A particle in a convex pentagon

The vertices are A(0, 0), B(5, 0), C(8, 1), D(7, 7) and E(1, 5). Bound the lowest eigenvalue λ of the continuum −∇² with hard walls.

Bounds are rounded outwards (lower ones down, upper ones up), and mean energies are rounded up. Gaps and errors come from the printed bounds.

Each side has a linear function d that vanishes on it, and a point's distance from it is d/|∇d|.

side | function | length | value at (4, 3) | length/distance
AB | d₁ = y | 5 | 3 | 5/3
BC | d₂ = 3y + 5 − x | √10 | 10 | 1
CD | d₃ = 49 − 6x − y | √37 | 22 | 37/22
DE | d₄ = x + 14 − 3y | 2√10 | 9 | 20/9
EA | d₅ = 5x − y | √26 | 17 | 26/17

The area is S = 41, the perimeter P = 25.669, and the last column adds up to Q = 8.1001. As d₂ + d₄ = 19, the inradius is R ≤ 19/(√10 + √10) ≤ 3.005. With j = 2.4048255… the first zero of J₀, the classical inequalities for convex regions give:

name | inequality | bound
Hersch | λ ≥ (π/2R)² | 0.2732
Makai | λ ≥ (πP/4S)² | 0.2417
Faber–Krahn | λ ≥ πj²/S | 0.4431
Pólya–Szegő | λ ≤ j²Q/2S | 0.5713
Pólya | λ ≤ (πP/2S)² | 0.9672

Next, |∇ψ|² = (1/10)(∂xψ − 3∂yψ)² + (1/10)(3∂xψ + ∂yψ)². The longest chords in these directions are (19/10)×(1, −3) (between C and (61/10, 67/10)) and (49/19)×(3, 1) (between A and (147/19, 49/19)). On a chord t×v, the squared derivative along v costs at least π²/t², so λ ≥ π²(10/361 + 361/24010) ≥ 0.4217.

Barta's bound is the infimum of −∇²φ/φ for a positive φ. With φ = d₁ d₃ d₄^0.8 d₅^0.5 that ratio is

1.6/d₄² + 6.5/d₅² + 2/(d₁d₃) + 4.8/(d₁d₄) + 1/(d₁d₅) + 4.8/(d₃d₄) + 29/(d₃d₅) − 6.4/(d₄d₅).

Exact Bernstein coefficients on 16 triangles show it to be at least 0.325. At (4.5, 3), where d = (3, 9.5, 19, 9.5, 19.5), it is 0.3257. This bound is below Faber–Krahn's.

Crouzeix–Raviart elements prove λ₂ ≥ 1.07, so Temple's bound is mean − variance/(1.07 − mean). The trial states are d₁d₂d₃d₄d₅ times a polynomial. The mean energy and variance below belong to the polynomial that is best for Temple, and Rayleigh's upper bound has its own.

degree | terms | mean | variance | Temple | Rayleigh | gap/Rayleigh | time
0 | 1 | 0.5541 | 0.11543 | 0.3303 | 0.5541 | 40% | 8 ms
1 | 3 | 0.5214 | 0.08336 | 0.3694 | 0.5116 | 28% | 10 ms
2 | 6 | 0.5500 | 0.0777 | 0.4005 | 0.5014 | 20% | 10 ms
4 | 15 | 0.5699 | 0.07363 | 0.4226 | 0.4941 | 14% | 20 ms
6 | 28 | 0.5594 | 0.06513 | 0.4318 | 0.4920 | 12% | 30 ms
8 | 45 | 0.5463 | 0.0564 | 0.4386 | 0.49130 | 11% | 40 ms

Lehmann–Goerisch with 561 quintic finite-element functions gives 0.4906454 ≤ λ ≤ 0.4906457. Measured from the latter, Temple's error at degree 8 is about 80 times Rayleigh's. At B, with 161.6°, ψ grows as r^1.11, but these polynomials as r².